The mean square radius and inner probability of a particle in a power-law well, for l = 3

One particle moves in the 3D continuum with H = −½∇² + V, where V = r. Its lowest state with angular momentum l = 3 is ψ, with energy E₀. Enclose the mean square radius ⟨r²⟩ and the inner probability P that r < 5/2, using trial functions that are r³ exp(−κr) times a polynomial of n terms. Bounds are rounded outwards. Widths are taken from the printed bounds; other table entries, intermediate steps and diagnostics use unrounded values.

The bound τ is rounded up, except where it multiplies another number. The table's energies E are rounded up too.

As r is convex in 1/r, it lies above its tangent at r = 3, 6 − 9/r. So V ≥ 6 − 9/r, and the second l = 3 level is at least β = 6 − 9²/50 = 219/50 = 4.38.

Take the radial trial function φ = (1 − 5r)g, with g = r³ exp(−2r). Averages over the density g²r² are [rᵏ] = (k + 8)!/(40320×4ᵏ). Hφ = hg, with h = 28/r − 52 + 11r − 5r². The squared norm is 1 − 45/2 + 1125/8 = 953/8, while [(1 − 5r)h] = 14 − 192 + 2439/4 − 675/2 + 12375/32 = 15391/32 ≈ 480.969 and [h²] = 224 − 1456 + 3320 − 3204 + 28845/8 − 27225/16 + 37125/32 = 62343/32 ≈ 1948.22. So E ≈ 4.0375, which before rounding leaves the variance σ² ≈ 0.052895. By Temple and Eckart, φ's angle to ψ has tan θ ≤ τ = σ/(β − E) = 0.22999/0.34249 ≈ 0.67153.

A small angle alone does not bound an unbounded A. But expanding ⟨ψ|A|φ⟩ about either state shows that their means differ by at most τ(Δ + Δ_ψ), where Δ and Δ_ψ are the standard deviations of A in φ and ψ. For A = r², φ has ⟨A⟩ = 32355/3812 ≈ 8.488 and ⟨A²⟩ = 3004155/30496, so Δ = 5.145. The gap limits ψ's spread: Aψ's excited part has the energy ½⟨A′²⟩, so Δ_ψ² ≤ ⟨A′²⟩/(2(β − E)) = 5.840⟨r²⟩. The unknown X = ⟨r²⟩ then obeys X ≤ 11.94 + 1.623√X, so X ≤ 19.02. From below, A ≥ 0 is enough (Weinhold): ⟨A⟩ ≥ ⟨ψ|A|φ⟩²/8.488 ≥ (8.488 − 0.6715×5.145)²/(8.488(1 + τ²)) ≈ 2.056.

In φ, P = 1 − 13317 exp(−10) ≈ 0.3954 = sin²(0.6801). A projector's angle changes by at most θ ≤ 0.5914, so P lies in [0.007, 0.914].

Each row takes the round κ with the least τ, in a range set by a numerical estimate of ⟨r⟩, with round coefficients up to n = 2 and Ritz vectors beyond, all evaluated in exact rationals. The times leave out the search:
n | κ | ms | E | σ | τ | ⟨r²⟩ in φ | in ψ | P in φ | in ψ
1 | 8/5 | 0.3 | 4.09250 | 0.464 | 1.62 | 8.789 | [0.0, 48.0] | 0.4075 | [0.00, 1.00]
2 | 2 | 0.5 | 4.03752 | 0.230 | 0.672 | 8.488 | [2.0, 19.1] | 0.3954 | [0.007, 0.914]
3 | 5/2 | 1 | 4.01371 | 0.116 | 0.318 | 7.816 | [4.8, 11.8] | 0.4244 | [0.153, 0.724]
4 | 9/4 | 2 | 4.00982 | 0.105 | 0.284 | 7.601 | [5.1, 10.9] | 0.4290 | [0.179, 0.700]
6 | 9/4 | 3 | 4.00896 | 0.0182 | 0.0492 | 7.610 | [7.21, 8.13] | 0.4226 | [0.374, 0.472]
8 | 10/3 | 5 | 4.00893 | 0.00247 | 0.00665 | 7.608 | [7.55, 7.68] | 0.4221 | [0.415, 0.429]
12 | 10/3 | 8 | 4.00893 | 7.10×10⁻⁵ | 0.000192 | 7.6078 | [7.6063, 7.6098] | 0.42211 | [0.42191, 0.42230]

The last intervals are 0.046% and 0.092% of their middles wide. Finite differences (uncertified) give ⟨r²⟩ = 7.608 and P = 0.4221, and the rest of the spectrum from 5.03, so β keeps 36% of the gap. The worked φ's true tan θ is 0.14, against 0.68. For ⟨r²⟩, the true Δ_ψ is 3.86, against the last row's bound of 6.41.